A particle in a convex heptagon

The vertices are A(3, 0), B(9, 1), C(10, 2), D(5, 7), E(2, 6), F(1, 4) and G(0, 1). Bound the lowest eigenvalue λ of the continuum −∇² with hard walls.

Bounds are rounded outwards (lower ones down, upper ones up), and mean energies are rounded up. Gaps and errors come from the printed bounds.

Each side has a linear function d that vanishes on it, and a point's distance from it is d/|∇d|.

side | function | length | value at (4, 3) | length/distance
AB | d₁ = 6y + 3 − x | √37 | 17 | 37/17
BC | d₂ = y + 8 − x | √2 | 7 | 2/7
CD | d₃ = 12 − x − y | 5√2 | 5 | 2
DE | d₄ = x + 16 − 3y | √10 | 11 | 10/11
EF | d₅ = 2x + 2 − y | √5 | 7 | 5/7
FG | d₆ = 3x + 1 − y | √10 | 10 | 1
GA | d₇ = x + 3y − 3 | √10 | 10 | 1

The area is S = 43.5, the perimeter P = 26.291, and the last column adds up to Q = 8.0856. As 3d₁ + 11d₃ + 7d₅ = 155, the inradius is R ≤ 155/(3√37 + 11√2 + 7√5) ≤ 3.135. With j = 2.4048255… the first zero of J₀, the classical inequalities for convex regions give:

name | inequality | bound
Hersch | λ ≥ (π/2R)² | 0.2510
Makai | λ ≥ (πP/4S)² | 0.2253
Faber–Krahn | λ ≥ πj²/S | 0.4176
Pólya–Szegő | λ ≤ j²Q/2S | 0.5375
Pólya | λ ≤ (πP/2S)² | 0.9014

Next, |∇ψ|² = (1/5)(∂xψ − 2∂yψ)² + (1/5)(2∂xψ + ∂yψ)². The longest chords in these directions are (40/13)×(1, −2) (between D and (105/13, 11/13)) and (11/3)×(2, 1) (between G and (22/3, 14/3)). On a chord t×v, the squared derivative along v costs at least π²/t², so λ ≥ π²(169/8000 + 9/605) ≥ 0.3553.

Barta's bound is the infimum of −∇²φ/φ for a positive φ. With φ = d₁^0.5 d₂^0.6 d₃^0.9 d₄^0.3 d₅^0.6 d₆^0.4 d₇^0.5 that ratio is

9.25/d₁² + 0.48/d₂² + 0.18/d₃² + 2.1/d₄² + 1.2/d₅² + 2.4/d₆² + 2.5/d₇² − 4.2/(d₁d₂) + 4.5/(d₁d₃) + 5.7/(d₁d₄) + 4.8/(d₁d₅) + 3.6/(d₁d₆) − 8.5/(d₁d₇) + 1.44/(d₂d₄) + 2.16/(d₂d₅) + 1.92/(d₂d₆) − 1.2/(d₂d₇) − 1.08/(d₃d₄) + 1.08/(d₃d₅) + 1.44/(d₃d₆) + 3.6/(d₃d₇) − 1.8/(d₄d₅) − 1.44/(d₄d₆) + 2.4/(d₄d₇) − 3.36/(d₅d₆) + 0.6/(d₅d₇).

Exact Bernstein coefficients on 17 triangles show it to be at least 0.327. At (4.3, 3.1), where d = (17.3, 6.8, 4.6, 11, 7.5, 10.8, 10.6), it is 0.3286. This bound is below Faber–Krahn's.

Crouzeix–Raviart elements prove λ₂ ≥ 1.02, so Temple's bound is mean − variance/(1.02 − mean). The trial states are d₁d₂d₃d₄d₅d₆d₇ times a polynomial. The mean energy and variance below belong to the polynomial that is best for Temple, and Rayleigh's upper bound has its own.

degree | terms | mean | variance | Temple | Rayleigh | gap/Rayleigh | time
0 | 1 | 0.5976 | 0.2102 | 0.0999 | 0.5976 | 83% | 8 ms
1 | 3 | 0.5318 | 0.12382 | 0.2781 | 0.5195 | 46% | 10 ms
2 | 6 | 0.5811 | 0.10094 | 0.3511 | 0.4986 | 30% | 10 ms
4 | 15 | 0.6022 | 0.07776 | 0.4160 | 0.4840 | 14% | 20 ms
6 | 28 | 0.6037 | 0.0720 | 0.4307 | 0.4785 | 10% | 40 ms
8 | 45 | 0.6048 | 0.06903 | 0.4385 | 0.4762 | 7.9% | 60 ms

Lehmann–Goerisch with 801 quintic finite-element functions gives 0.4735208 ≤ λ ≤ 0.4735214. Measured from the latter, Temple's error at degree 8 is about 13 times Rayleigh's. At F, with 171.9°, ψ grows as r^1.05, but these polynomials as r².